The dipole moment μ_z of trans-HNOH⁺ from density matrices under an energy cap

HNOH⁺ is a chain H–N–O–H′ with dihedral angle τ (0° is cis), with z pointing from N to O and H in the yz plane on the +y side. It has N–H = 1.05 Å, N–O = 1.22 Å, O–H′ = 1.01 Å, ∠HNO = 106°, ∠H′ON = 111° and τ = 180°. Ĥ is the Coulomb Hamiltonian of 8 electrons (8 more are frozen) in 8 orbitals: 5a′² 6a′² 1a″² 7a′² of Hartree–Fock (RHF) in cc-pVDZ, and the 4 virtual combinations closest to the STO-3G space. Its rounded integrals define a finite-basis problem, not the continuum one. Energies are in mEh, with totals counted from E(RHF) = −130.060 Eh. The Fock levels are 5a′ −1106 (61% on O), 6a′ −1097 (43% on N), 1a″ −974 (73% on O), 7a′ −826 (61% on N), 2a″ −210 (73% on N), 8a′ 129 (62% on H′), 9a′ 204 (55% on H) and 10a′ 345 (53% on N). Percentages are uncertified weights of orbitals on atoms and, below, of vectors in excitations i → a of the RHF determinant (only the largest are listed).

ψ is the lowest of 924 ¹A′ states (in Cs), and A is the dipole moment μ_z, Σqz over all charges q, about the centre of nuclear charge (in D). Operators are projected on these states. Enclose ⟨A⟩ in ψ by semidefinite programs over the 616 elements of the one- and two-electron density matrices, given the electron number N, the spin S and an upper bound U on the energy. Bounds are rounded outwards. Widths are taken from the printed bounds; other table entries, intermediate steps and diagnostics use unrounded values.

The one-electron matrix of A has the rounded eigenvalues −4.54, −3.03, −2.67, −1.24, 2.57, 3.08, 3.77, 4.65, and the frozen electrons add −0.91. Filling the unrounded ones from either end with 4 pairs gives A₋ = −23.9 ≤ A ≤ A₊ = 27.3. Shell by shell, RHF gives −0.915 (frozen electrons) − 2×0.899 (5a′) + 2×0.984 (6a′) − 2×1.259 (1a″) + 2×1.533 (7a′) ≈ −0.20. Every state has ⟨O†O⟩ ≥ 0 for O ~ aa (D), a†a† (Q) and a†a (G), and ⟨O†O + OO†⟩ ≥ 0 for aaa (T1). For O ~ a†a that keep its spin and spatial symmetry, the eigenstate ψ also obeys 16 Brillouin equations ⟨[Ĥ, O]⟩ = 0 (B) and, being the lowest, stability, ⟨[O†, [Ĥ, O]]⟩ ≥ 0 (St). So ⟨A⟩ lies between the extremes of A over all density matrices that pass these tests and have ⟨Ĥ⟩ ≤ U; no gap is needed. With U = −87.11, from full CI, verified dual solutions give these intervals, whose widths are in units of 0.486, the distance from RHF's −0.197 to the uncertified true 0.289:
conditions | largest block | seconds | energy ≥ | ⟨A⟩ | width
D and occupations ≤ 2 | 24 | 0.90 | −3388 | [−14.8, 15.0] | 61
DQ | 24 | 1.2 | −1059 | [−8.1, 9.1] | 35
DQG | 40 | 3.2 | −101 | [−1.0, 1.5] | 5.1
DQG + B | 40 | 3.0 | −101 | [−0.17, 0.78] | 2.0
DQG + T1 | 94 | 12 | −92.0 | [−0.5, 1.1] | 3.3
DQG + T1 + B | 94 | 11 | −92.0 | [0.02, 0.58] | 1.2

B removes 62% of the DQG width. It cannot raise the energy bound, since the relaxed set is closed under orbital rotations. T1 takes the distance from that bound to U from 13.89 to 4.89, for which a square-root law predicts a width of 2.5×√(4.89/13.89) ≈ 1.5; it is 1.6. Keeping occupations between 0 and 2, DQG + B gives [−0.4, 1.0] without D, [−0.4, 1.1] without Q and [−6.2, 8.2] without G.

On states of this N and S, with the squares O†O sorted by O's spin, the DQG certificates read, with rounded multipliers, A + 1.0 ⪰ 0.0446(U − Ĥ) + squares, whose mean in ψ includes 64% from singlet G, 16% from triplet G and 8.5% from singlet D; and 1.5 − A ⪰ 0.0440(U − Ĥ) + squares, whose mean in ψ includes 64% from singlet G, 16% from triplet G and 7.4% from singlet D. DQG's extreme one-electron density matrices (uncertified) differ most in:
element | of A | at the minimum | in ψ | at the maximum
1a″–2a″ | 2.48 | −0.025 | 0.104 | 0.218
7a′–8a′ | 0.69 | −0.082 | −0.002 | 0.056
6a′–8a′ | 1.1 | −0.059 | −0.001 | 0.053
7a′–9a′ | 0.63 | 0.007 | 0.033 | 0.077
The minimum has |⟨[Ĥ, O]⟩| = 200 for the rotation of 1a″ into 2a″, and a violated doublet T1 condition, led by a(1a″) a(1a″) a(8a′). The maximum has |⟨[Ĥ, O]⟩| = 220 for the rotation of 1a″ into 2a″, and a violated doublet T1 condition, led by a(6a′) a(6a′) a(9a′).

Looser caps give these intervals, beside the extremes over genuine states under the same cap:
cap U | all ¹A′ states (uncertified) | DQG | DQG + B | DQG + B + St
none | – | [−23.9, 27.3] | [−22.7, 26.4] | [−9.5, 11.1]
0 (RHF) | [−2.8, 3.3] | [−3.1, 3.6] | [−1.2, 1.8] | [−1.2, 1.8]
−81.8 (CISD) | [−0.5, 1.0] | [−1.2, 1.7] | [−0.3, 0.9] | [−0.3, 0.9]
−87.11 (full CI) | [0.254, 0.324] | [−1.0, 1.5] | [−0.17, 0.78] | [−0.17, 0.78]

Under the RHF and CISD caps, DQG + B gives a narrower interval than perfect knowledge of which density matrices belong to states would. With no cap, B and St leave 40% of DQG's interval, and B alone 96%. The RHF value, −0.197, is first excluded by DQG + B, and DQG + T1 + B proves that correlation in this space raises ⟨A⟩ by 0.21 to 0.78 D. ⟨A⟩ is positive, as DQG + T1 + B is the first to prove; RHF has it wrong.